An interlayer exciton in a magnetic field

The carriers' planes are d = 1 apart, so v = 1/√(r² + 1). In excitonic units the relative motion in the continuum plane has H = −½∇² + V, with V = −v + 0.125r² for equal masses and zero pseudomomentum in a field B = 1. Enclose E, the second level with angular momentum m = 2.

Bounds are rounded outwards (lower ones down, upper ones up), and coefficients so as to lower each tangent and raise the parabola. Gaps and percentages come from the printed numbers.

On radial functions, with measure r dr, H = −½(d²/dr² + (1/r)d/dr) + 2/r² + V. Near 0, v ≈ 1 − 0.5r², and far out v ≈ 1/r − 0.5/r³. Since V ≥ −1/r, the Coulomb level with one node, n = 7/2, gives E ≥ −1²/(2·3.5²) = −2/49. V is convex in 1/r, so it lies above its tangent at r = 2.6, 2.488 − 5.208/r. Hence E ≥ 2.488 − 5.208²/(2·3.5²) ≥ 1.38. V is concave in r², so it lies below the parabola −0.458 + 0.1409r² that touches at r = 3. Its frequency is ω = √0.2818, so E ≤ −0.458 + 5ω ≤ 2.197.

Some values, each from the unrounded v:
r | r·v | V | tangent | parabola
0.09 | 0.0896 | −0.995 | −55.4 | −0.457
0.3 | 0.287 | −0.947 | −14.9 | −0.445
0.7 | 0.573 | −0.758 | −4.95 | −0.389
1 | 0.707 | −0.582 | −2.72 | −0.317
2 | 0.894 | 0.0528 | −0.116 | 0.106
3 | 0.949 | 0.809 | 0.752 | 0.810
4 | 0.970 | 1.76 | 1.19 | 1.80
7 | 0.990 | 5.98 | 1.74 | 6.45
10 | 0.995 | 12.4 | 1.97 | 13.6

Temple's E ≥ ⟨H⟩ − variance/(ρ − ⟨H⟩) needs a floor ρ under all but two levels of m = 2. The tangent at r = 2.9, with n = 9/2, gives 3.119 − 6.943²/(2·4.5²) ≥ 1.928, which is below E. Counting nodes in a staircase below V gives ρ = 3.11.

Lehmann's and Ritz's bounds from r² (1 + αr)exp(−αr), with a geometric sequence of α chosen afresh in each row. The moments (uncertified) are Ritz's, and the variance is that of the mixture with the highest Temple bound. Gaps are relative to the last ⟨v⟩.
functions | first α | ratio | ⟨r⟩ | ⟨v⟩ | variance | lower | upper | gap/⟨v⟩ | seconds, given the α
2 | 1.4 | 1.3 | 3.25 | 0.365 | 0.66 | 1.46 | 2.40 | 2.5 | 0.007
3 | 1.7 | 1.2 | 3.10 | 0.366 | 0.23 | 1.97 | 2.23 | 0.68 | 0.008
4 | 2 | 1.2 | 2.87 | 0.383 | 0.10 | 2.060 | 2.154 | 0.25 | 0.02
6 | 1 | 1.3 | 2.81 | 0.388 | 0.065 | 2.082 | 2.138 | 0.15 | 0.01
9 | 1 | 1.2 | 2.86 | 0.380 | 0.017 | 2.1191 | 2.1260 | 0.018 | 0.02
13 | 1 | 1.2 | 2.85 | 0.380 | 9.6e-4 | 2.12406 | 2.12453 | 0.0012 | 0.03
18 | 0.7 | 1.2 | 2.85 | 0.380 | 1.2e-4 | 2.124411 | 2.124493 | 2.2e-4 | 0.03

So 2.124411 ≤ E ≤ 2.124493. Half of the variance comes from r < 5.0 with two functions, and from r < 3.7 with 18. Relative to ⟨v⟩, the earlier lower bounds fall short of the best upper one by 570% (Coulomb) and 196% (tangent).

Varying B:
B | tangent | parabola | lower | upper
0.35 | 0.3846 | 0.6866 | 0.62768 | 0.62777
0.7 | 0.914 | 1.4903 | 1.42235 | 1.42260
1 | 1.38 | 2.197 | 2.12441 | 2.12450
1.4 | 2.025 | 3.147 | 3.07479 | 3.07542
2.8 | 4.331 | 6.534 | 6.4643 | 6.4657